An exciton in a dielectric quantum well

Both carriers lie in the midplane of a slab of width L = 1, with 7/3 times its surroundings' permittivity, so v = 1/r + 2Σ 0.4ⁿ/√(r² + n²) over n ≥ 1. In excitonic units the relative motion in the continuum plane has H = −½∇² + V, with V = −v. Enclose E, the third level with angular momentum m = 0.

Bounds are rounded outwards (lower ones down, upper ones up), and coefficients so as to lower each tangent and raise the parabola. Gaps and percentages come from the printed numbers.

Near 0, v ≈ 1/r + 1.022, and far out v ≈ (7/3)/r − (70/27)/r³. Since V ≥ −(7/3)/r, the Coulomb level with two nodes, n = 5/2, gives E ≥ −(7/3)²/(2·2.5²) = −98/225. V is convex in 1/r, so it lies above its tangent at r = 3.2, −0.0688 − 1.958/r. Hence E ≥ −0.0688 − 1.958²/(2·2.5²) ≥ −0.3756. V is concave in r², so it lies below the parabola −0.3137 + 0.0008552r² that touches at r = 11. Its frequency is ω = √0.0017104, so E ≤ −0.3137 + 5ω ≤ −0.1069.

Some values, each from the unrounded v:
r | r·v | V | tangent | parabola
0.2 | 1.20 | −6.01 | −9.86 | −0.314
0.6 | 1.54 | −2.57 | −3.33 | −0.313
1 | 1.77 | −1.77 | −2.03 | −0.313
3 | 2.16 | −0.721 | −0.721 | −0.306
4 | 2.22 | −0.555 | −0.558 | −0.300
6 | 2.27 | −0.379 | −0.395 | −0.283
9 | 2.30 | −0.256 | −0.286 | −0.244
10 | 2.31 | −0.231 | −0.265 | −0.228
30 | 2.33 | −0.0777 | −0.134 | 0.456

Temple's E ≥ ⟨H⟩ − variance/(ρ − ⟨H⟩) needs a floor ρ under all but three levels of m = 0. The tangent at r = 5.8, with n = 7/2, gives −0.018 − 2.168²/(2·3.5²) ≥ −0.2099. That is used as ρ.

Lehmann's and Ritz's bounds from (1 + (α − 2)r)exp(−αr), with a geometric sequence of α chosen afresh in each row. The moments (uncertified) are Ritz's, and the variance is that of the mixture with the highest Temple bound. Gaps are relative to the binding at the best upper bound.
functions | first α | ratio | ⟨r⟩ | ⟨v⟩ | variance | lower | upper | gap/binding | seconds, given the α
3 | 0.63 | 1.3 | 5.92 | 0.530 | 1.6e-4 | −0.3017 | −0.2998 | 0.0063 | 0.3
4 | 0.6 | 1.5 | 5.77 | 0.548 | 2.7e-5 | −0.30041 | −0.30011 | 0.0010 | 0.05
5 | 0.4 | 1.5 | 5.73 | 0.551 | 2.9e-5 | −0.30041 | −0.30013 | 9.3e-4 | 0.06
7 | 0.5 | 1.3 | 5.74 | 0.549 | 1.0e-7 | −0.3001832 | −0.3001821 | 3.7e-6 | 0.07
10 | 0.7 | 1.2 | 5.74 | 0.549 | 4.7e-9 | −0.300182251 | −0.300182201 | 1.7e-7 | 0.1

So −0.300182251 ≤ E ≤ −0.300182201. Half of the variance comes from r < 0.58 with three functions, and from r < 9.0 with 10. Relative to the binding energy, the earlier lower bounds fall short of the best upper one by 45% (Coulomb) and 25% (tangent).

Some low levels:
m, level | tangent | parabola | lower | upper
0, 1 | −3.001 | −1.301 | −2.92517 | −2.92516
1, 1 | −0.797 | −0.531 | −0.73879 | −0.73878
0, 2 | −0.797 | −0.275 | −0.66268 | −0.66267
2, 1 | −0.3756 | −0.275 | −0.36113 | −0.36112
1, 2 | −0.3756 | −0.1636 | −0.32603 | −0.32602
0, 3 | −0.3756 | −0.1069 | −0.30019 | −0.30018
So 2p lies at least 0.0761 below 2s, with which 1/r makes it degenerate. The first two s levels' upper bounds give binding energies in the ratio 4.4, against 9 for 1/r.